Cluster expansion of a lattice gas on the stuffed honeycomb lattice: how to share the energy among clusters

The infinite stuffed honeycomb lattice consists of the integer points (x, y), of type A where x − y is divisible by 3 and B elsewhere, with metric R² = x² + xy + y². Each site has an occupation n = 0 or 1, and H = Σ V nᵢnⱼ + Σ W nᵢnⱼnₖ + Σ Y nᵢnⱼnₖnₗ − Σ μ nᵢ, counting each pair once, with couplings labelled by symmetry class. W acts on every image of the equilateral triangle (0,0), (1,0), (0,1) (2 per site). Y acts on every image of the rhombus (0,0), (1,0), (−1,1), (0,1) (2 per site).

class | R² | example | pairs per site
1 | 1 | (0,0) to (1,0), A–B | 2
1′ | 1 | (1,0) to (0,1), B–B | 1
2 | 3 | (2,0) to (0,1), B–B | 2

Bound the ground-state energy per site, E₀, for (V₁, V₁′, V₂, W, Y, μ) = (12, 2, 7, 6, −1, 60), (3, 1, 1, −1, 1, 20) and (3, 2, 1, 1, 1, 13).

Lower bounds given as decimals are rounded down. Gaps come from the printed bounds.

With spatial averages θ = ⟨n⟩, P = ⟨nᵢnⱼ⟩, T = ⟨nᵢnⱼnₖ⟩ and U = ⟨nᵢnⱼnₖnₗ⟩, the energy per site is E = 2V₁P₁ + V₁′P₁′ + 2V₂P₂ + 2WT + 2YU − (1/3)μθ_A − (2/3)μθ_B. If a cluster's energy ε averages to E over its symmetry images, then E₀ ≥ min ε. Equal shares divide each coefficient by the number of such terms in the cluster. Optimized shares, from a linear program, move weight between terms that are congruent under the lattice's symmetries. Consistent marginals also allow differences of congruent products that are not in H, which average to zero too. Every bound is checked exactly on all states. The clusters need not be nested, and a site's letter also stands for its value.

sites | cluster | terms in θ_A, θ_B, P₁, P₁′, P₂, T, U | states up to symmetry
7 | a (1,0), b (2,0), c (0,1), d (1,1), e (2,1), f (0,2), g (1,2) | 1, 6, 6, 6, 6, 6, 6 | 26
8 | a (1,−1), b (0,0), c (1,0), d (2,0), e (−1,1), f (0,1), g (1,1), k (0,2) | 2, 6, 8, 5, 6, 6, 4 | 84
10 | a (1,−1), b (2,−1), c (0,0), d (1,0), e (2,0), f (−1,1), g (0,1), k (1,1), l (−1,2), m (0,2) | 4, 6, 14, 5, 6, 10, 6 | 312
12 | a (0,−1), b (1,−1), c (−1,0), d (0,0), e (1,0), f (2,0), g (−1,1), k (0,1), l (1,1), m (2,1), o (0,2), p (1,2) | 2, 10, 12, 11, 14, 12, 12 | 1104

The 7-site cluster can be checked by hand. The table below lists its states up to symmetry, with their sums of the terms in θ_A, θ_B, P₁, P₁′, P₂, T, U, and their energies.
For (12, 2, 7, 6, −1, 60), equal shares for (θ_A, θ_B, P₁, P₁′, P₂, T, U) are (−20, −20/3, 4, 1/3, 7/3, 2, −1/3), which gives ε₁ ≥ −76/3.
For (3, 1, 1, −1, 1, 20), equal shares are (−20/3, −20/9, 1, 1/6, 1/3, −1/3, 1/3), which gives ε₂ ≥ −101/9.
For (3, 2, 1, 1, 1, 13), equal shares are (−13/3, −13/9, 1, 1/3, 1/3, 1/3, 1/3), which gives ε₃ ≥ −47/9.

abcdefg | sums of its terms | 3ε₁ | 18ε₂ | 9ε₃
0000000 | 0, 0, 0, 0, 0, 0, 0 | 0 | 0 | 0
0000001 | 0, 1, 0, 0, 0, 0, 0 | −20 | −40 | −13
0000011 | 0, 2, 0, 1, 0, 0, 0 | −39 | −77 | −23
0000110 | 0, 2, 0, 0, 1, 0, 0 | −33 | −74 | −23
0000111 | 0, 3, 0, 2, 1, 0, 0 | −51 | −108 | −30
0001000 | 1, 0, 0, 0, 0, 0, 0 | −60 | −120 | −39
0001001 | 1, 1, 1, 0, 0, 0, 0 | −68 | −142 | −43
0001011 | 1, 2, 2, 1, 0, 1, 0 | −69 | −167 | −41
0001110 | 1, 2, 2, 0, 1, 0, 0 | −69 | −158 | −44
0001111 | 1, 3, 3, 2, 1, 2, 1 | −64 | −180 | −33
0010100 | 0, 2, 0, 0, 0, 0, 0 | −40 | −80 | −26
0010101 | 0, 3, 0, 1, 1, 0, 0 | −52 | −111 | −33
0010111 | 0, 4, 0, 3, 2, 0, 0 | −63 | −139 | −37
0011100 | 1, 2, 2, 0, 0, 0, 0 | −76 | −164 | −47
0011101 | 1, 3, 3, 1, 1, 1, 0 | −70 | −183 | −42
0011111 | 1, 4, 4, 3, 2, 3, 2 | −59 | −193 | −25
0110001 | 0, 3, 0, 0, 3, 0, 0 | −39 | −102 | −30
0110011 | 0, 4, 0, 2, 3, 0, 0 | −57 | −136 | −37
0110110 | 0, 4, 0, 2, 2, 0, 0 | −64 | −142 | −40
0110111 | 0, 5, 0, 4, 4, 0, 0 | −68 | −164 | −41
0111001 | 1, 3, 3, 0, 3, 0, 0 | −63 | −168 | −42
0111011 | 1, 4, 4, 2, 3, 2, 1 | −58 | −190 | −31
0111110 | 1, 4, 4, 2, 2, 2, 0 | −64 | −202 | −37
0111111 | 1, 5, 5, 4, 4, 4, 3 | −47 | −200 | −14
1110111 | 0, 6, 0, 6, 6, 0, 0 | −72 | −186 | −42
1111111 | 1, 6, 6, 6, 6, 6, 6 | −30 | −198 | 9

For (12, 2, 7, 6, −1, 60), take vacancies on type A and particles on type B. Its moments (θ_A, θ_B, P₁, P₁′, P₂, T, U) are (0, 1, 0, 1, 1, 0, 0), so E₀ ≤ −24. The table gives a lowest state of each cluster under equal shares, and its lower bounds. Gaps, in brackets, are relative to the ordering energy (a uniformly random configuration’s energy minus this one’s), −149/8 + 24 = 43/8. An entry “same” repeats the bound to its left.

sites | lowest state | equal | optimized | marginals
7 | 0011100 | −76/3 (25%) | same | same
8 | 11011011 | −30 (112%) | −218/9 (4.1%) | −24
10 | 1110110111 | −198/7 (80%) | −24 | same
12 | 010100101101 | −295/11 (52%) | −314/13 (2.9%) | −24

So E₀ = −24. On 8 sites equal shares pick 11011011, which, averaged over the cluster's symmetries, gives ⟨c⟩ = 0 but ⟨a⟩ = 1, although these are congruent. On 8 sites optimized shares still allow 01000111 (4/9), 01010011 (2/9), 01110101 (2/9) and 11011011 (1/9), which give ⟨acfg⟩ = 1/9 but ⟨abcd⟩ = 0.

For (3, 1, 1, −1, 1, 20), take vacancies only at (0,1), (2,1), with periods (2,2), (−2,4) (12-site 2×2 cell). Its moments are (1, 3/4, 3/4, 1/2, 1/2, 1/2, 1/4), so E₀ ≤ −67/6. Gaps, in brackets, are relative to the ordering energy, −63/8 + 67/6 = 79/24. Consistent marginals gain nothing over optimized shares on these clusters.

sites | lowest state | equal | optimized
7 | 0111110 | −101/9 (1.7%) | same
8 | 11011111 | −1099/90 (32%) | −67/6
10 | 1110111111 | −11.797 (19%) | −67/6
12 | 111101101111 | −12.265 (33%) | −67/6

So E₀ = −67/6. On 8 sites equal shares pick 11011111, which gives ⟨bc⟩ = 1/2 but ⟨ab⟩ = 1.

For (3, 2, 1, 1, 1, 13), take vacancies only where x − y ≡ 1, 2, 5, 7 mod 9 (9-site cell). Its moments are (1, 1/3, 1/3, 0, 1/9, 0, 0), so E₀ ≤ −5. Gaps, in brackets, are relative to the ordering energy, −29/8 + 5 = 11/8. Consistent marginals gain nothing over optimized shares on these clusters.

sites | lowest state | equal | optimized
7 | 0011100 | −47/9 (16%) | same
8 | 11011011 | −58/9 (105%) | −5
10 | 1110110111 | −379/63 (74%) | −5
12 | 010100101110 | −193/35 (37%) | −5

So E₀ = −5.

The linear programs for the two largest clusters took 0.1 s on 10 sites and 0.5 s on 12 sites.